Delsarte–Yudin bounds for 28 particles on a circle with the soft-core repulsion 1/(1 + (r/1.5)⁶)

N = 28 classical particles lie on the unit circle in ℝ², and r is the chord between two. The energy E sums 1/(1 + (r/1.5)⁶) over all 378 pairs, and E₀ is its minimum. Particles may coincide.

Bounds, including those on the energy's second difference in N, are rounded outwards (lower ones down, upper ones up). Gaps and the slack on the trial come from the printed bounds.

Write 1/(1 + (r/1.5)⁶) as f(t), with t = x·y = 1 − r²/2. For a pair at the angle θ put P_k(t) = cos kθ. By the addition theorem, each structure factor S_k = 1 + (1/14) Σ_pairs P_k(t) is a sum of squares. For h = Σ c_k P_k,
E = 392 c₀ − 14 h(1) + Σ_pairs (f − h) + 14 Σ_(k≥1) c_k S_k,
so E₀ ≥ 392 c₀ − 14 h(1) if h ≤ f and c₁, c₂, … ≥ 0. Numerically f = 0.593 + 0.482 P₁ − 0.0104 P₂ − 0.0659 P₃ − 0.0105 P₄ + 0.00936 P₅ + 0.00434 P₆ + … The negative P₂ term rules out h = f.

Linear programs find h, and interval arithmetic proves h ≤ f. The dual optimum (uncertified) gives a particle w partners at each contact point t, and its first negative S_k shows the least degree worth trying next.
degree | t (w) with w ≥ 0.01 | f(t) | lower bound | next S_k ≤ −0.002 (k ≤ 30) | seconds
1 | −0.417 (19.8), 1 (7.2) | 0.334, 1 | 193.626 | S₂ = −4.6 | 0.02
2 | −0.5 (18.7), 1 (8.3) | 0.297, 1 | 194.205 | – | 0.04

The best of 300 descents puts the particles on 3 sites, to within r = 0.02: 1 site holding 10 and 2 sites holding 9. Pairs of sites lie at t = −0.516 (×2), −0.467 (×1). Its S_k start 0.018, 0.091, 28, 0.00089, 0.23, 28. Its verified energy gives 194.205 ≤ E₀ ≤ 194.378. Random positions average 224.09, so the correlation energy (the amount that the upper bound saves) is 29.71. Relative to the correlation energy, the gap is 2.5% at degree 1 and 0.58% at 2.

A short certificate is exactly
h = 0.53109 + 0.4517 P₁ + 0.0172 P₂,
with h ≤ f proved on 12 subintervals. It has h(1) = 0.99999 against f(1) = 1, so E₀ ≥ 194.187. Its slack on the trial is 0.191. From unrounded values, the S_k supply 70.7% of that, including S₁ (59.1%) and S₂ (11.6%). The table shares out the rest, assigning the trial's pairs to the nearest local minimum of f − h.
t | P₁, P₂ | f | h | pairs | share of slack
−0.5 | −0.5, −0.5 | 0.29670 | 0.29664 | 261 | 28.7%
1 | 1, 1 | 1.00000 | 0.99999 | 117 | 0.6%

The same h gives E₀ ≥ 0.265545N² − 0.499995N for every N.
N | lower | trial's sites × occupancy | upper
26 | 166.508 | 2×9 + 1×8 | 166.691
27 | 180.0824 | 3×9 | 180.0990
28 | 194.187 | 1×10 + 2×9 | 194.378
29 | 208.823 | 2×10 + 1×9 | 209.010
30 | 223.9906 | 3×10 | 224.0110
With the best bounds for 28, this puts E₀(29) − 2E₀(28) + E₀(27) between 0.14 and 0.70.

Must particles come close? If all pairs have r ≥ r₀, h ≤ f is only needed there, and degree 30 gives E ≥ 194.236 for r₀ = 0.02 and E ≥ 194.401 for r₀ = 0.05. The last exceeds the upper bound, so every ground state has a pair with r < 0.05.